Choosing operators to bound an observable: one Be–H σ bond and one unpaired electron of CH₃O···H···BeH with H1 1.66 Å from O and 1.32 Å from Be

The reacting complex CH₃O···H···BeH, with H1 1.66 Å from O and 1.32 Å from Be, in a straight line. We keep 3 electrons in 3 localized ROHF/6-31G orbitals of the doublet, and freeze the other 20. Filled in the mean field: 1 = σ(H1–Be). Half filled: 2 = p(O). Empty: 3 = σ*(H1–Be).

Let a_p and b_p remove an up and a down electron from orbital p, and E_pq = a_p†a_q + b_p†b_q. Then H = Σ h_pq E_pq + ½ Σ (pq|rs) (E_pq E_rs − δ_qr E_ps) is defined by these rounded integrals, with h_pq = h_qp and (pq|rs) = (qp|rs) = (rs|pq). Any others are set to zero. That can drop small repulsion integrals, apart from their mean field, which we add to h. With that and the rounding, this H is only a model of the active space. Energies are in millihartree.
h11 = −1335, h22 = −1127, h33 = −544, h12 = −54, h13 = −166
(11|11) = 551, (11|22) = 309, (11|33) = 532, (22|22) = 736, (22|33) = 292, (33|33) = 554
(12|12) = 37, (13|13) = 129, (23|23) = 17
(11|12) = −45, (11|13) = 112, (22|12) = 100, (22|13) = 46, (22|23) = −75, (33|12) = −43, (33|13) = 132, (33|23) = −2
(12|23) = −18, (13|23) = −20

E₀ is the lowest energy of this finite-basis H for 3 electrons with total spin 1/2. ⟨H⟩ is linear in the moments γ_pq = ⟨E_pq⟩ and Γ(pq|rs) = ⟨E_pq E_rs⟩ − δ_qr γ_ps, the spin-free one- and two-electron reduced density matrices (RDMs). As H is real, we can take the state to be real, with γ_pq = γ_qp and Γ(pq|rs) = Γ(rs|pq) = Γ(qp|sr). Minimizing ⟨H⟩ over all values of the moments that meet a chosen set of necessary conditions is a semidefinite program, and gives a lower bound (the variational 2-RDM method, or bootstrap).

Our operators are the excitations E_pq, the triplet excitations M_pq = √6 b_p†a_q, the singlet pairs S_pq = b_q a_p + b_p a_q, the triplet pairs T_pq = √6 a_q a_p, the hole pairs S† and T†, and c_p = √2 a_p and c†. The square roots only clear fractions. Averaging a state over all directions of its spin leaves γ and Γ unchanged, so we always do so, for trial states too. Then γ and Γ determine the averages of our operators' products. Normal ordering gives
⟨E_pq†E_rs⟩ = δ_pr γ_qs + Γ(qp|rs)
⟨M_pq†M_rs⟩ = 3δ_pr γ_qs − Γ(qp|rs) − 2Γ(qs|rp)
⟨S_pq†S_rs⟩ = Γ(pr|qs) + Γ(ps|qr)
⟨T_pq†T_rs⟩ = Γ(pr|qs) − Γ(ps|qr)
For holes, add 2δ_pq w_rs + 2δ_rs w_pq − δ_ps w_rq − δ_rq w_ps to each Γ(pq|rs), where w = δ − γ.

The N-representability conditions that we impose are:
- Sum rules, two for the number of electrons and one for the total spin: Σ γ_pp = 3, Σ_r Γ(pq|rr) = 2γ_pq and Σ Γ(pq|qp) = 0.
- Box bounds: 0 ≤ γ_pp ≤ 2, 0 ≤ Γ(pp|qq) ≤ 4, and any other γ is within ±1 and Γ within ±2.
- ⟨A†A⟩ ≥ 0 for each single operator A above.
- The square O†O has ⟨O†O⟩ ≥ 0 for every real combination O of the operators in a chosen basis, so that their moment matrix ⟨A†B⟩ is positive semidefinite. It has a block for each type of operator, and the constant 1 counts as type E. Complete blocks give the P (S, T), Q (S†, T†) and G (E, M) conditions.

This H is small enough to diagonalize, so we do that first. To make a trial state, we take the main kets of the exact lowest state, and optimize and round their amplitudes. This trial state, which we don't normalize, gives an upper bound. In its kets, pq creates the singlet pair a_p†b_q† + a_q†b_p†, pp creates a_p†b_p†, and a lone p creates a_p†.
ψ = 200|11 2⟩ − 17|33 2⟩ − 6|23 1⟩ − 3|13 2⟩ − 3|33 1⟩
Its energy is U ≈ −2676.821, and its correlation energy, counted from its first ket, is 11.8. The orbitals hold 1.98, 1.00 and 0.02 electrons. By the gap we mean U minus the lower bound, and by a gain or loss a rise or fall of the lower bound. We also solve with complete blocks beforehand, and use that bound and E₀ to judge our progress and decide when to stop.

We want to bound X = γ22 in the lowest state with this number and spin. It is the number of electrons in orbital 2, and is 0.9998 in ψ. That lowest state has ⟨H⟩ ≤ U, so we add that to the conditions, and find the least and the greatest X that they allow. We start from 27 operators, add 2 by a greedy search for the energy's bound, and drop 9 that add little to it. That gives this basis:
Block E: all but E12, E21, E22 and E32
Block M: M13, M22, M31, M33
Block S: S11, S22, S33
Block S†: all but S23†
Block c†: c1†, c2†

We first find the interval that complete blocks allow, so that we can stop if ours gets nearly as narrow. At each step we look for single operators or groups of up to three that would rule out the solution at either end, and shortlist them by cheap estimates that use ψ. We try each candidate by solving for both ends again, and keep the one that narrows the interval most per operator. Those that we show or work through are picked afterwards: the winner, the best for each end and for the energy, and a sample that favours the better ones. We give each with the lowest eigenvalue that its block would have at each end's solution, and with what it would gain for the energy's own lower bound. The ends are rounded outwards, and their rises and falls follow from the rounded ends. Choices are made before rounding, and ties or very near ties are broken arbitrarily. Gains, losses and computed bounds follow from the rounded gaps, so a very small gain or loss shows as zero. Moments, matrix entries, weights and other diagnostics are each rounded from unrounded values, so they can disagree in the last digits, or show as zero when small. Numbers are computed in floating point unless they are called proved. Proved bounds are also rounded outwards, and the proof rounds U up. By the minimizer we mean the optimal moments, taken near their analytic centre if they aren't unique.

Step 1. Now 0.9930 ≤ X ≤ 1.0143, and the gap is 4.02. We try 18 candidates, and show 8.
The solution with the greatest X has Γ(13|23) = 0.10 (0.01 in ψ; coefficient −40 in ⟨H⟩, counting every term with this moment). For A = E13, B = E31 and C = E32,
⟨A†A⟩ = γ33 + Γ(13|31) = 0.0204
⟨A†B⟩ = Γ(13|13) = −0.188, ⟨B†B⟩ = γ11 + Γ(13|31) = 1.96
⟨A†C⟩ = Γ(13|23) = 0.104, ⟨B†C⟩ = γ12 + Γ(13|32) = −0.20, ⟨C†C⟩ = γ22 + Γ(23|32) = 1.01
So O = A + 0.1B − 0.1C has ⟨O†O⟩ = −0.0043, against 0.0076 in ψ.
add | eigenvalue at the least X | at the greatest | rise of the least X | fall of the greatest | gain for the energy
E21 | −0.010 | −0.017 | 0.0008 | 0.0020 | 0.57
E21, E22 | −0.043 | −0.063 | 0.0008 | 0.0020 | 0.57
E32 | −0.0091 | −0.0067 | 0.0009 | 0.0020 | 1.25
M12 | −0.063 | −0.069 | 0.0003 | 0.0005 | 0.21
M21 | 0 | −0.000003 | 0.0000 | 0.0000 | 0.00
M32 | −0.028 | −0.024 | 0.0026 | 0.0044 | 2.20
S12 | −0.12 | −0.11 | 0.0020 | 0.0028 | 2.00
T13†, T23† | −0.065 | −0.068 | 0.0004 | 0.0005 | 0.21
We keep M32, which moves an electron from p(O) to σ*(H1–Be) and flips its spin.

Step 2. Now 0.99567 ≤ X ≤ 1.00987, and the gap is 1.824. We try 17 candidates, and show 10.
The solution with the greatest X has Γ(11|12) = −0.18 (0.00 in ψ; coefficient −90 in ⟨H⟩), γ12 = −0.17 (0.00 in ψ; coefficient −108 in ⟨H⟩), γ11 = 1.97, γ22 = 1.010, Γ(11|11) = 1.96 and Γ(12|21) = −0.997. For O = E12 + 0.1 E11,
⟨O†O⟩ = [γ22 + Γ(12|21)] + 0.01[γ11 + Γ(11|11)] + 0.2[γ12 + Γ(11|12)] = 0.0130 + 0.0393 − 0.0700 = −0.0177, against 0.049 in ψ.
add | at the least | at the greatest | rise | fall | energy
E12 | −0.010 | −0.027 | 0.00158 | 0.00148 | 0.467
E12, E32 | −0.015 | −0.030 | 0.00238 | 0.00321 | 0.773
E21 | −0.0072 | −0.011 | 0.00155 | 0.00384 | 0.755
M12 | −0.052 | −0.056 | 0.00068 | 0.00150 | 0.356
M21 | −0.000029 | −0.000007 | 0.00000 | 0.00000 | 0.000
M23 | −0.0034 | −0.0024 | 0.00025 | 0.00005 | 0.005
S12 | −0.087 | −0.080 | 0.00127 | 0.00149 | 0.504
S23 | −0.010 | −0.0093 | 0.00095 | 0.00005 | 0.074
S23† | −0.035 | −0.038 | 0.00202 | 0.00336 | 0.888
T13†, T23† | −0.062 | −0.062 | 0.00102 | 0.00137 | 0.507
We keep E21, which moves an electron from σ(H1–Be) to p(O).

Step 3. Now 0.99722 ≤ X ≤ 1.00603, and the gap is 1.069. We try 16 candidates, and show 8.
The solution with the greatest X has Γ(11|33) = 0 (0.0018 in ψ) and Γ(13|33) = −0.0006 (0.0000 in ψ; coefficient 264 in ⟨H⟩). For A = S13, B = S33 and C = S11,
⟨A†A⟩ = Γ(11|33) + Γ(13|31) = 0
⟨A†B⟩ = 2Γ(13|33) = −0.0012, ⟨B†B⟩ = 2Γ(33|33) = 0.037
⟨A†C⟩ = 2Γ(11|13) = −0.008, ⟨B†C⟩ = 2Γ(13|13) = −0.354, ⟨C†C⟩ = 2Γ(11|11) = 3.94
So O = A + 0.3B + 0.03C has ⟨O†O⟩ = −0.00070, against 0.00038 in ψ.
add | at the least | at the greatest | rise | fall | energy
E12 | −0.0033 | −0.0094 | 0.00083 | 0.00067 | 0.105
E12, E22, E32 | −0.010 | −0.011 | 0.00115 | 0.00110 | 0.242
E32 | −0.0011 | −0.00084 | 0.00027 | 0.00036 | 0.074
M11 | −0.00059 | −0.0039 | 0.00002 | 0.00136 | 0.091
S12 | −0.0020 | −0.0058 | 0.00005 | 0.00022 | 0.025
S13 | −0.00050 | −0.0013 | 0.00003 | 0.00042 | 0.067
S23† | −0.022 | −0.0093 | 0.00075 | 0.00123 | 0.232
T12, T13 | 0.0020 | −0.0012 | 0.00000 | 0.00013 | 0.015
We keep S23†, which puts a singlet pair into p(O) and σ*(H1–Be).

Step 4. Now 0.99797 ≤ X ≤ 1.00480, and the gap is 0.837. We try 17 candidates, and show 7.
The solution with the greatest X has Γ(22|23) = 0.008 (0.000 in ψ; coefficient −150 in ⟨H⟩) and Γ(23|33) = 0.0040 (0.0007 in ψ; coefficient −4 in ⟨H⟩). For A = S33, B = S23, C = S22 and D = S11,
⟨A†A⟩ = 2Γ(33|33) = 0.034
⟨A†B⟩ = 2Γ(23|33) = 0.008, ⟨B†B⟩ = Γ(22|33) + Γ(23|32) = 0.014
⟨A†C⟩ = 2Γ(23|23) = −0.006, ⟨B†C⟩ = 2Γ(22|23) = 0.016, ⟨C†C⟩ = 2Γ(22|22) = 0.020
⟨A†D⟩ = 2Γ(13|13) = −0.356, ⟨B†D⟩ = 2Γ(12|13) = 0.05, ⟨C†D⟩ = 2Γ(12|12) = 0.00, ⟨D†D⟩ = 2Γ(11|11) = 3.95
So O = A − 0.8B + 0.6C + 0.1D has ⟨O†O⟩ = −0.025, against 0.0055 in ψ.
add | at the least | at the greatest | rise | fall | energy
E22, E32 | −0.00015 | −0.00074 | 0.00002 | 0.00016 | 0.002
E32 | −0.000024 | −0.00063 | 0.00002 | 0.00016 | 0.002
M11 | −0.00067 | −0.0039 | 0.00005 | 0.00117 | 0.099
M11, M23 | −0.00087 | −0.0067 | 0.00006 | 0.00152 | 0.201
M12 | −0.0037 | −0.0051 | 0.00014 | 0.00067 | 0.110
S23 | −0.0058 | −0.012 | 0.00043 | 0.00034 | 0.080
T12, T13 | 0.0051 | −0.00034 | 0.00000 | 0.00004 | 0.004
We keep M11, which flips the spin in σ(H1–Be).

Step 5. Now 0.99802 ≤ X ≤ 1.00363, and the gap is 0.738. We try 12 candidates, and show 7.
The solution with the greatest X has Γ(11|33) = 0.0007 (0.0018 in ψ) and Γ(11|13) = 0.026 (0.000 in ψ; coefficient 224 in ⟨H⟩). For A = S13 and B = S11,
⟨A†A⟩ = Γ(11|33) + Γ(13|31) = 0
⟨A†B⟩ = 2Γ(11|13) = 0.051, ⟨B†B⟩ = 2Γ(11|11) = 3.95
So O = A − 0.01B has ⟨O†O⟩ = −0.00063, against 0.00062 in ψ.
add | at the least | at the greatest | rise | fall | energy
E12 | −0.0022 | −0.0094 | 0.00033 | 0.00042 | 0.083
E12, E22 | −0.0033 | −0.0094 | 0.00033 | 0.00042 | 0.083
M23 | −0.00060 | −0.0074 | 0.00001 | 0.00035 | 0.102
S12 | −0.000052 | −0.0029 | 0.00000 | 0.00012 | 0.009
S13 | −0.000025 | −0.00070 | 0.00000 | 0.00021 | 0.005
S23 | −0.0060 | −0.013 | 0.00039 | 0.00035 | 0.088
T13†, T23† | −0.000063 | 0.012 | 0.00000 | 0.00000 | 0.000
We keep E12, which moves an electron from p(O) to σ(H1–Be).

Step 6. Now 0.99835 ≤ X ≤ 1.00321, and the gap is 0.655. We try 11 candidates, and show 5.
The solution with the greatest X has Γ(11|13) = 0.020 (0.000 in ψ; coefficient 224 in ⟨H⟩) and Γ(11|33) = 0.0012 (0.0018 in ψ). For A = S13 and B = S11,
⟨A†A⟩ = Γ(11|33) + Γ(13|31) = 0
⟨A†B⟩ = 2Γ(11|13) = 0.039, ⟨B†B⟩ = 2Γ(11|11) = 3.95
So O = A − 0.01B has ⟨O†O⟩ = −0.00039, against 0.00062 in ψ.
add | at the least | at the greatest | rise | fall | energy
E22, E32 | −0.00030 | −0.00010 | 0.00006 | 0.00002 | 0.003
M12 | −0.0016 | −0.00056 | 0.00010 | 0.00006 | 0.030
M21 | −0.0010 | −0.000057 | 0.00005 | 0.00001 | 0.011
M23 | −0.000007 | −0.0038 | 0.00000 | 0.00013 | 0.041
S13 | −0.000016 | −0.00080 | 0.00000 | 0.00027 | 0.016
We keep S13, which takes a singlet pair from σ(H1–Be) and σ*(H1–Be).

Step 7. Now 0.99835 ≤ X ≤ 1.00294, and the gap is 0.639. We try 11 candidates, and show 9.
The solution with the least X has γ33 = 0.0185 (0.0161 in ψ) and γ23 = 0.012 (0.001 in ψ; coefficient 0 in ⟨H⟩). For A = T13† and B = T12†,
⟨A†A⟩ = 6 − 3γ11 − 3γ33 + Γ(11|33) − Γ(13|31) = 0
⟨A†B⟩ = −3γ23 + Γ(11|23) − Γ(12|31) = −0.00109, ⟨B†B⟩ = 6 − 3γ11 − 3γ22 + Γ(11|22) − Γ(12|21) = 0.022
So O = A + 0.05B has ⟨O†O⟩ = −0.000054, against 0.0026 in ψ.
add | at the least | at the greatest | rise | fall | energy
E22, E32 | −0.00030 | −0.000002 | 0.00006 | 0.00000 | 0.006
E32 | −0.00019 | −0.000001 | 0.00006 | 0.00000 | 0.006
M23 | −0.000006 | −0.0049 | 0.00000 | 0.00007 | 0.037
S12 | −0.00023 | −0.0023 | 0.00001 | 0.00012 | 0.013
S12, S23 | −0.0023 | −0.0034 | 0.00024 | 0.00015 | 0.070
S23 | −0.0019 | −0.0011 | 0.00015 | 0.00012 | 0.052
T12†, T13† | −0.000054 | 0.010 | 0.00000 | 0.00000 | 0.000
T12†, T13†, T23† | −0.00016 | 0.010 | 0.00001 | 0.00000 | 0.000
T13†, T23† | −0.00014 | 0.011 | 0.00001 | 0.00000 | 0.000
We keep S23, which takes a singlet pair from p(O) and σ*(H1–Be).

Step 8. Now 0.99850 ≤ X ≤ 1.00282, and the gap is 0.587. We try 9 candidates, and show 7.
The solution with the least X has Γ(23|32) = −0.013 (−0.006 in ψ; coefficient 17 in ⟨H⟩). For A = S23, B = S13 and C = S12,
⟨A†A⟩ = Γ(22|33) + Γ(23|32) = 0.0037
⟨A†B⟩ = Γ(12|33) + Γ(13|32) = 0.0022, ⟨B†B⟩ = Γ(11|33) + Γ(13|31) = 0.0015
⟨A†C⟩ = Γ(12|23) + Γ(13|22) = 0.063, ⟨B†C⟩ = Γ(11|23) + Γ(12|31) = 0.014, ⟨C†C⟩ = Γ(11|22) + Γ(12|21) = 0.99
So O = A − 0.6B − 0.05C has ⟨O†O⟩ = −0.0014, against 0.0054 in ψ.
add | at the least | at the greatest | rise | fall | energy
E22, E32 | −0.00012 | −0.000019 | 0.00001 | 0.00001 | 0.001
E32 | −0.000021 | −0.000018 | 0.00001 | 0.00001 | 0.001
M12 | −0.0014 | −0.00062 | 0.00005 | 0.00008 | 0.020
M23 | −0.00018 | −0.0024 | 0.00003 | 0.00027 | 0.122
S12 | −0.0015 | −0.0011 | 0.00009 | 0.00003 | 0.018
T12†, T13† | −0.000015 | 0.0077 | 0.00000 | 0.00000 | 0.000
T13†, T23† | −0.000015 | 0.0088 | 0.00000 | 0.00000 | 0.000
We keep M23, which moves an electron from σ*(H1–Be) to p(O) and flips its spin.

Step 9. Now 0.99853 ≤ X ≤ 1.00255, and the gap is 0.465. We try 8 candidates.
The solution with the least X has γ33 = 0.0180 (0.0161 in ψ) and Γ(11|23) = 0.025 (0.001 in ψ; coefficient 0 in ⟨H⟩). For A = T13†, B = T12† and C = T23†,
⟨A†A⟩ = 6 − 3γ11 − 3γ33 + Γ(11|33) − Γ(13|31) = 0
⟨A†B⟩ = −3γ23 + Γ(11|23) − Γ(12|31) = 0.00130, ⟨B†B⟩ = 6 − 3γ11 − 3γ22 + Γ(11|22) − Γ(12|21) = 0.020
⟨A†C⟩ = −3γ12 + Γ(12|33) − Γ(13|32) = −0.006, ⟨B†C⟩ = 3γ13 + Γ(12|23) − Γ(13|22) = 0.06, ⟨C†C⟩ = 6 − 3γ22 − 3γ33 + Γ(22|33) − Γ(23|32) = 2.98
So O = A − 0.1B + 0.004C has ⟨O†O⟩ = −0.00011, against 0.0032 in ψ.
add | at the least | at the greatest | rise | fall | energy
E22, E32 | −0.00019 | −0.000008 | 0.00004 | 0.00001 | 0.008
E32 | −0.000037 | −0.000001 | 0.00004 | 0.00001 | 0.008
M12 | −0.0013 | −0.00040 | 0.00005 | 0.00004 | 0.002
M21 | −0.00042 | −0.000074 | 0.00003 | 0.00001 | 0.004
S12 | −0.0017 | −0.00066 | 0.00014 | 0.00002 | 0.011
T12†, T13† | −0.000082 | 0.0060 | 0.00001 | 0.00000 | 0.000
T12†, T13†, T23† | −0.00012 | 0.0059 | 0.00001 | 0.00000 | 0.000
T13†, T23† | −0.000011 | 0.0076 | 0.00000 | 0.00000 | 0.000
We keep S12, which takes a singlet pair from σ(H1–Be) and p(O).

Step 10. Now 0.99867 ≤ X ≤ 1.00253, and the gap is 0.454. We try 6 candidates.
The solution with the least X has this moment matrix. For A = M11 and B = M21,
⟨A†A⟩ = 3γ11 − 3Γ(11|11) = 0.00003
⟨A†B⟩ = −3Γ(11|12) = −0.0186, ⟨B†B⟩ = 3γ11 − 2Γ(11|22) − Γ(12|21) = 2.98
So O = A + 0.006B has ⟨O†O⟩ = −0.000086, against 0.0048 in ψ.
add | at the least | at the greatest | rise | fall | energy
E22, E32 | 0 | −0.000022 | 0.00000 | 0.00001 | 0.002
E32 | 0 | −0.000004 | 0.00000 | 0.00001 | 0.002
M12 | −0.0011 | −0.00040 | 0.00004 | 0.00009 | 0.008
M21 | −0.00036 | −0.00010 | 0.00001 | 0.00002 | 0.007
T12†, T13†, T23† | −0.000053 | 0.0054 | 0.00000 | 0.00000 | 0.000
T13†, T23† | −0.000046 | 0.0076 | 0.00000 | 0.00000 | 0.000
We keep M12, which moves an electron from p(O) to σ(H1–Be) and flips its spin.

We have added 10 operators. We stop here, because little is left to gain in this way. A greedy search for the energy's bound, in which we allow larger groups, would have added E21, M11, M12, M23, M32, S12, S13, S23 and S23† instead. It takes one more step, which we undo because it gains less per operator than this search's threshold for a last step, about 1.3% of the gap. For X the threshold was 0.4% of the interval's width, so the comparison isn't on equal terms.
basis | least X | greatest X | energy's gap
chosen for X | 0.9987 | 1.0025 | 0.446
chosen for the energy | 0.9987 | 1.0025 | 0.446
complete | 0.9987 | 1.0023 | 0.439

For a proof, we bound H + fX from below with our basis, where 1/|f| is about the multiplier of the energy condition at each end. The certificates, rounded to rational numbers and verified in exact arithmetic, prove that in every state with this number and spin:
⟨H⟩ + 500X ≥ −2177.47, so ⟨H⟩ ≤ −2676.82 gives X ≥ 0.9987.
⟨H⟩ − 260X ≥ −2937.46, so ⟨H⟩ ≤ −2676.82 gives X ≤ 1.0025.
So we have proved 0.9987 ≤ X ≤ 1.0025 in the lowest state of this H with this number and spin. The exact state from our earlier diagonalization has X ≈ 0.9997.